Bounds from concavity in the extended Hubbard model on the two-leg ladder at n = 1

Spin-½ electrons move on an infinite one-dimensional lattice with sites A and B in each cell. Each cell's bonds, with the far end's cell offset in brackets, are of two types:
  α (legs): A–A(1), B–B(1), with t = 1, V = 1
  β (rungs): A–B, with t = 0.7, V = 0.7
Each site has three bonds.

  H = Σ_bonds [−t T_ij + V q_i q_j] + Σ_sites (U/2) q_i²,

with T_ij = Σ_σ (c†_iσ c_jσ + h.c.) and q_i = n_i − 1. Here U = 12. There is n = 1 electron per site, and e is the ground-state energy per site. What do energy bounds at other values of U prove about w = ⟨∂H/∂U⟩ per site, in any ground state at U = 12?

Bounds on e and w are rounded outwards (lower ones down, upper ones up). Gaps come from the printed numbers.

Here w = 0.5⟨q_i²⟩, averaged over equivalent terms. The ground state at U = 12 is a trial state at any other U, so e(U) ≤ e(12) + (U − 12)w. A lower bound at a larger U therefore limits w from below, and one at a smaller U from above.

Lower bounds come from Anderson's argument. In a symmetry-averaged state equivalent terms have equal means, so one cell of H has the same mean as any cluster operator h with the same total coefficient for each type of term. That mean is at least the lowest level of h over all particle numbers. All sites are equivalent. The coefficients are optimized on the sites A0 A1 B1 A2, and then on A0 B0 A1 B1 A2 B2 A3 B3, there with T_ij and S_i·S_j allowed on further pairs (S_i the spin at i), in 4 s a point. Sites are named by position, so B1 is site B of cell 1. Upper bounds are from matrix-product states of bond dimension up to 56. The gap between the two is given relative to the energy that the upper bound gains over uncorrelated sites, filled at random so as to minimize just the on-site terms. These have energy 0.

At U = 12, with sites numbered from 1 as listed, the coefficients on four sites round to
  h = −2(T_12 + T_24)/2 − 0.7 T_23 + 1.69(q_1² + q_4²)/2 + 10.35 q_2² − 0.04 q_3² + 2(q_1 q_2 + q_2 q_4)/2 + 0.7 q_2 q_3.
With 0, 1, 2, … electrons the lowest levels are about 14.70, 1.44, −0.06, −0.742, −0.742, −0.742, −0.06, 1.44, 14.70. The proved minimum gives e ≥ −0.7423/2 ≥ −0.3712. A separate certificate, not shown, has less rounded coefficients, and its own minimum over all particle numbers gives −0.3709.

At U = 24, the coefficients on four sites round to
  h = −2(T_12 + T_24)/2 − 0.7 T_23 + 2.3(q_1² + q_4²)/2 + 21.72 q_2² − 0.02 q_3² + 2(q_1 q_2 + q_2 q_4)/2 + 0.7 q_2 q_3.
The levels are about 26.70, 2.17, 0.72, −0.335, −0.333, −0.335, 0.72, 2.17, 26.70. The proved minimum gives e ≥ −0.3346/2 = −0.1673. A separate certificate with less rounded coefficients gives −0.1667.

The table's other lower bounds, including all those on 8 sites, come from separate certificates that are not shown. Unless stated otherwise, what follows uses the better lower bound in each row.
U | lower bound, 4 sites | lower bound, 8 sites | upper bound | gap
0 | −2.1170 | −1.8915 | – | –
3 | −1.1741 | −1.0093 | – | –
6 | −0.7453 | −0.6014 | −0.5267 | 14%
9 | −0.5085 | −0.4044 | – | –
12 | −0.3709 | −0.2996 | −0.2740 | 9.3%
18 | −0.2322 | −0.1956 | – | –
24 | −0.1667 | −0.1449 | −0.1361 | 6.5%
36 | −0.1058 | −0.0954 | – | –
48 | −0.0772 | −0.0711 | – | –

The chords from U = 12 are:
  to 0: w ≤ (−0.2740 + 1.8915)/12 ≤ 0.135
  to 3: w ≤ (−0.2740 + 1.0093)/9 ≤ 0.082
  to 6: w ≤ (−0.2740 + 0.6014)/6 ≤ 0.055
  to 9: w ≤ (−0.2740 + 0.4044)/3 ≤ 0.044
  to 18: w ≥ (−0.1956 + 0.2740)/6 ≥ 0.013
  to 24: w ≥ (−0.1449 + 0.2740)/12 ≥ 0.010
  to 36: w ≥ (−0.0954 + 0.2740)/24 ≥ 0.007
  to 48: w ≥ (−0.0711 + 0.2740)/36 ≥ 0.005
So 0.013 ≤ w ≤ 0.044, from U = 18 and 9. The trial state has 0.023 (uncertified). With four sites the range is 0.008 to 0.079.

At U = 6 the best chords go to 9 and 3: w ≥ (−0.4044 + 0.5267)/3 ≥ 0.040 and w ≤ (−0.5267 + 1.0093)/3 ≤ 0.161, against 0.076 in the trial state.
At U = 24 the best chords go to 36 and 18: w ≥ (−0.0954 + 0.1361)/12 ≥ 0.003 and w ≤ (−0.1361 + 0.1956)/6 ≤ 0.010, against 0.006 in the trial state.
Thus w falls by at least 0.03 from U = 6 to 24. Concavity also fills in the table: e(15) is at least the average of −0.2996 and −0.1956, so at least −0.2476, and at most −0.2740 + 3 × (0.044) ≤ −0.1420.